Lower bounds from smaller clusters, for charges (−1, +2, +2, −2) of masses (10, 1.5, 1, 1)

Four point charges move in continuous three-dimensional space, with H = Σ pᵢ²/2mᵢ + Σᵢ<ⱼ qᵢqⱼ/rᵢⱼ and ħ = 1. Particles 1 to 4 have charges −1, +2, +2, −2 and masses 10, 1.5, 1, 1. E is the bottom of the spectrum, at zero total momentum. Labels such as 12 name groups of particles. Bound E by splitting H.

Bounds are rounded outwards (lower ones down, upper ones up), with each ν in the sums over pairs rounded down. Gaps, and percentages of them, come from the printed numbers.

If H is split into pieces, E is at least the sum of their ground energies. An attraction −g/r with kinetic energy νk²/2, where the momentum k is conjugate to the separation, has the ground energy −g²/(2ν). An isolated pair has ν = 1/mᵢ + 1/mⱼ:
attracting pairs | g | ν | energy alone
12 | 2 | 23/30 | −60/23
13 | 2 | 1.1 | −20/11
24 | 4 | 5/3 | −4.8
34 | 4 | 2 | −4

Drop the repulsions (14, 23) and divide each particle's kinetic energy equally among its attractions. Rounded down, the pairs get ν₁₂ = 0.3833; ν₁₃ = 0.55; ν₂₄ = 5/6; ν₃₄ = 1, so E ≥ −½[4/0.3833 + 4/0.55 + 16/(5/6) + 16/1] ≥ −26.455. Better, particle 1 gives 0.54 to 12 and 0.46 to 13; 2 gives 0.61 to 12 and 0.39 to 24; 3 gives 0.42 to 13 and 0.58 to 34; 4 gives 0.66 to 24 and 0.34 to 34. Then ν₁₂ = 0.4606; ν₁₃ = 0.466; ν₂₄ = ν₃₄ = 0.92, and E ≥ −½[4/0.4606 + 4/0.466 + 2 × 16/0.92] ≥ −26.026.

At zero total momentum p₁ can be eliminated, and any combination Σcₙpₙ with cⱼ − cᵢ = 1 (and c₁ = 0) is conjugate to the separation of i and j. A semidefinite program picks
k₁₂ = p₂ + 0.272p₃ + 0.486p₄, ν₁₂ = 0.547
k₁₃ = 0.194p₂ + p₃ + 0.373p₄, ν₁₃ = 0.648
k₂₄ = −0.364p₂ + 0.178p₃ + 0.636p₄, ν₂₄ = 1.301
k₃₄ = 0.123p₂ − 0.505p₃ + 0.495p₄, ν₃₄ = 1.445
To three decimals, Σνk² is 0.766p₂² + 1.098p₃² + 1.1p₄² + 0.201p₂·p₃ + 0.199p₂·p₄ + 0.2p₃·p₄, and twice the kinetic energy is 0.767p₂² + 1.1p₃² + 1.1p₄² + 0.2p₂·p₃ + 0.2p₂·p₄ + 0.2p₃·p₄. Unrounded, the latter minus the former is positive semidefinite. So E ≥ −½[4/0.547 + 4/0.648 + 16/1.301 + 16/1.445] ≥ −18.429.

A triple can also keep part of a repulsion. Each takes a positive part of the kinetic form, which fixes its three ν (rounded here, with their shares of the isolated values; the rest of each is spent in triples that lack that pair). Its energy is at least inf (hφ)/φ for its Hamiltonian h and any φ > 0 (Barta). Here log φ is a polynomial of 255 terms in compactified distances, and Bernstein expansions verify the infimum. With optimized shares:
123: potential −0.86/r₁₂ − 1.02/r₁₃ + 1/r₂₃, with ν₁₂ = 0.2893 (38%), ν₁₃ = 0.3866 (35%), ν₂₃ = 0.1644 (9.9%). Its pair 13 alone would have −1.346, and the triple is above −1.3570.
124: potential −1.14/r₁₂ − 1.52/r₂₄ + 1.3/r₁₄, with ν₁₂ = 0.4435 (58%), ν₂₄ = 0.6460 (39%), ν₁₄ = 0.0582 (5.3%). Its pair 24 alone would have −1.788, and the triple is above −1.8715.
134: potential −0.98/r₁₃ − 1/r₃₄ + 0.7/r₁₄, with ν₁₃ = 0.5686 (52%), ν₃₄ = 0.5923 (30%), ν₁₄ = 0.0205 (1.9%). Its pair 13 alone would have −0.8445, and the triple is above −1.2445.
234: potential −2.48/r₂₄ − 3/r₃₄ + 3/r₂₃, with ν₂₄ = 0.9783 (59%), ν₃₄ = 1.3261 (66%), ν₂₃ = 0.1868 (11%). Its pair 34 alone would have −3.393, and the triple is above −3.4257.
So E ≥ −1.3570 − 1.8715 − 1.2445 − 3.4257 ≥ −7.899.

From above, 200 correlated Gaussians give E ≤ −6.969, in ball arithmetic. Relative to that energy:
pieces | E ≥ | gap | seconds
pairs, equal shares | −26.455 | 280% | –
pairs, tuned shares | −26.026 | 273% | –
pairs, mixed momenta | −18.429 | 164% | 0.04
triples | −7.899 | 13% | 100
Thus −7.899 ≤ E ≤ −6.969, from the row for triples. Triples close 92% of the gap that pairs leave.

The rest is uncertified. The triples' own trial energies add up to −7.843, so up to about 6.0% of their gap comes from bounding them, and the rest from the splitting. With the repulsions dropped, the best triples would give about −17.9. In the Gaussian state the repulsion is 2.36 (14) and 3.85 (23), or 54% of the pairs' gap of 11.460. Each triple's mean in that state exceeds its bound. The last column is the loss, relative to |E|, of the best splitting without that triple and its copies.
triple | mean | excess, over all copies | loss without it
123 | −1.1558 | 0.2012 | 6.4%
124 | −1.6674 | 0.2041 | 19%
134 | −1.0247 | 0.2198 | 8.3%
234 | −3.1215 | 0.3042 | 49%

The relaxations' optimal ⟨1/r⟩, beside the Gaussian state's:
pairs | coupling | pairs' optimum | triples' optimum | Gaussians
12 | −2 | 3.66 | 2.1 | 1.98
13 | −2 | 3.09 | 1.7 | 1.40
14 | +2 | dropped | 1.1 | 1.18
23 | +4 | dropped | 0.81 | 0.962
24 | −4 | 3.07 | 1.8 | 1.80
34 | −4 | 2.77 | 1.6 | 1.54